Spectral gap of a quantum graph with eleven vertices and 18 wires

The wires are AB, AC, AJ, BJ, CD, CE, GH, GJ, HI of length 1; AF, AH, BE, DF, DJ, EF, EG, EI, IK of length 2. The Hamiltonian is −d²/dx², with ψ continuous and outgoing slopes that add up to zero at each vertex, so λ₁ = 0. Bound the gap λ₂. Which wire's length matters most?

Bounds are rounded outwards (lower ones down, upper ones up). Percentages and ratios come from the printed bounds.

Cutting IK disconnects the graph, so rearrangement compares it only with an interval of the same length 27 (Nicaise): λ₂ ≥ π²/729 ≥ 0.0135.

From above, take ψ linear on each wire, with A = −1, B = −1, C = −1, D = −2, E = 0, F = −2, G = 0, H = 2, I = 5, J = −1, K = 9.

wire | ℓ | ∫ψ′² | ∫ψ | ∫ψ²
AB | 1 | 0 | −1 | 1
AC | 1 | 0 | −1 | 1
AF | 2 | 1/2 | −3 | 14/3
AH | 2 | 9/2 | 1 | 2
AJ | 1 | 0 | −1 | 1
BE | 2 | 1/2 | −1 | 2/3
BJ | 1 | 0 | −1 | 1
CD | 1 | 1 | −3/2 | 7/3
CE | 1 | 1 | −1/2 | 1/3
DF | 2 | 0 | −4 | 8
DJ | 2 | 1/2 | −3 | 14/3
EF | 2 | 2 | −2 | 8/3
EG | 2 | 0 | 0 | 0
EI | 2 | 25/2 | 5 | 50/3
GH | 1 | 4 | 1 | 4/3
GJ | 1 | 1 | −1/2 | 1/3
HI | 1 | 9 | 7/2 | 13
IK | 2 | 8 | 14 | 302/3
all | 27 | 89/2 | 5 | 484/3

With its mean removed, λ₂ ≤ (89/2)/(484/3 − 5²/27) = 2403/8662 ≤ 0.2775.

On all such functions, ∫ψ′² − 0.27∫ψ² has the diagonal (3.37, 2.14, 2.73, 1.55, 2.19, 0.96, 2.14, 2.14, 1.55, 3.05, 0.32) and the off-diagonals −1.045 for ℓ = 1 and −0.59 for ℓ = 2. Of its pivots 3.37, 1.82, 2.35, 1.08, 1.19, −0.590, 2.33, 1.94, 1.45, 4.45, 0.0047, one is negative, so these functions' gap exceeds 0.27. The rest of a general ψ vanishes at the vertices, adds its energy without a cross term, and costs at least π²/4. By Cauchy–Schwarz, 1/λ₂ ≤ 1/0.27 + 4/π², so λ₂ ≥ 0.2433. Dividing the wires into equal elements, the same two arguments give:

length | nodes | lower | upper | width/upper | time
1 | 20 | 0.2513 | 0.2580 | 2.6% | 1 ms
1/2 | 47 | 0.2522 | 0.2540 | 0.71% | 4 ms
1/4 | 101 | 0.25250 | 0.25292 | 0.17% | 9 ms
1/8 | 209 | 0.25256 | 0.25267 | 0.044% | 30 ms

On a wire of length ℓ, a solution of energy k² is fixed by its end values, which allows an exact count. The number of levels below k² is Σ⌊kℓ/π⌋ plus the number of negative Gaussian pivots of the vertex matrix with diagonal Σ cot kℓ and off-diagonals −1/sin kℓ.

Here every kℓ is below π, so only the pivots count.

k | pivots, A to K | count
0.50257 | 6.73, 3.63, 4.70, 2.17, 2.39, −1.18, 4.65, 3.88, 2.89, 8.81, 2.2×10⁻⁵ | 1
0.50258 | 6.73, 3.63, 4.70, 2.17, 2.39, −1.18, 4.65, 3.88, 2.89, 8.81, −2.8×10⁻⁵ | 2

The count alone gives 0.252576 ≤ λ₂ ≤ 0.252587, and its lower bound is 19 times the first one.

Shortening a wire cannot lower λ₂. Here each in turn loses a length of 1/2.

wire | trial ψ at its vertices | new λ₂ ≥ | new λ₂ ≤ | change of midpoint
EI | 0, 5 | 0.27770 | 0.27771 | +9.9%
IK | 5, 9 | 0.30515 | 0.30516 | +21%
AH | −1, 2 | 0.26197 | 0.26198 | +3.7%
HI | 2, 5 | 0.28153 | 0.28154 | +11%
EF | 0, −2 | 0.25724 | 0.25725 | +1.8%
GH | 0, 2 | 0.26306 | 0.26307 | +4.2%
AF | −1, −2 | 0.25610 | 0.25611 | +1.4%
BE | −1, 0 | 0.25372 | 0.25373 | +0.45%
CD | −1, −2 | 0.25715 | 0.25716 | +1.8%
CE | −1, 0 | 0.25738 | 0.25739 | +1.9%
DJ | −2, −1 | 0.25604 | 0.25605 | +1.4%
GJ | 0, −1 | 0.26017 | 0.26018 | +3.0%
AB | −1, −1 | 0.25358 | 0.25359 | +0.40%
AC | −1, −1 | 0.25395 | 0.25396 | +0.54%
AJ | −1, −1 | 0.25355 | 0.25356 | +0.39%
BJ | −1, −1 | 0.25353 | 0.25354 | +0.38%
DF | −2, −2 | 0.25698 | 0.25699 | +1.7%
EG | 0, 0 | 0.25295 | 0.25296 | +0.15%

Among these, the largest rise is 21%, for IK.